Bazley's bounds for two particles on a sphere around a magnetic monopole, with Rydberg-dressed repulsion

Two charged particles on a sphere that is pierced evenly by four flux quanta have H = ½(π₁² + π₂²) + V, with V = 300/(1 + r⁶) along the chord r, for unit radius. The π are kinetic momenta, every Landau level is kept, and there is no Zeeman term. E is the lowest level with total angular momentum 0, whose states are spatially symmetric.

Bounds are rounded outwards (lower ones down, upper ones up). Gaps come from the printed numbers.

Write the state as f(r) times the free state in the lowest Landau level. On f, H = 2 + K + V, and means ⟨…⟩ have the weight r⁹ on [0, 2]. Here Krᵏ = ¼k(k + 10) rᵏ − k(k + 8) rᵏ⁻², so Kr² = −20 + 6r². ⟨Krᵏ⟩ = 0 gives ⟨r²⟩ = 10/3, ⟨r⁴⟩ = 80/7, ⟨r⁶⟩ = 40, ⟨r⁸⟩ = 1280/9 and ⟨r¹⁰⟩ = 512.

K has eigenfunctions f₀ = 1 and f₁ = 1 − (3/10)r², at 0 and 6, and ⟨f₁²⟩ = ⟨1 − (3/5)r² + (9/100)r⁴⟩ = 1 − 2 + 36/35 = 1/35. If P projects on the first n, Schwarz's inequality gives Bazley's V ≥ P(PV⁻¹P)⁻¹P. K plus this smaller operator is an n × n matrix with all other levels untouched, so its levels are lower bounds. V⁻¹ = (1 + r⁶)/300 needs
⟨f₀|1 + r⁶|f₀⟩ = ⟨1 + r⁶⟩ = 1 + 40 = 41
⟨f₀|1 + r⁶|f₁⟩ = ⟨1 − (3/10)r² + r⁶ − (3/10)r⁸⟩ = 1 − 1 + 40 − 128/3 = −8/3
⟨f₁|1 + r⁶|f₁⟩ = ⟨1 − (3/5)r² + (9/100)r⁴ + r⁶ − (3/5)r⁸ + (9/100)r¹⁰⟩ = 407/525.
Normalized, V⁻¹ ≈ [[0.1367, −0.05259], [−0.05259, 0.09044]], which is inverted before rounding.
n = 1 gives the level 300/41 ≈ 7.317, but f₁ stays at 6, so only E − 2 ≥ 6.
For n = 2, inverting and adding K gives [[9.4259, 5.4805], [5.4805, 20.2431]], with lowest eigenvalue 14.8345 − √(5.4086² + 5.4805²) ≈ 7.135 < 14, so E − 2 ≥ 7.134.

Rayleigh–Ritz in the same functions gives upper bounds. Here are the bounds on E − 2, with gaps relative to V's shift of this level, about 7.18.
n | lower | upper | gap
1 | 6.000 | 10.313 | 60%
2 | 7.134 | 7.358 | 3.1%
4 | 7.18095 | 7.18161 | 0.0092%
8 | 7.18115751 | 7.18115810 | 8.2×10⁻⁶%
16 | 7.18115792018 | 7.18115792020 | 2.8×10⁻¹⁰%
Altogether 9.18115792018 ≤ E ≤ 9.18115792020.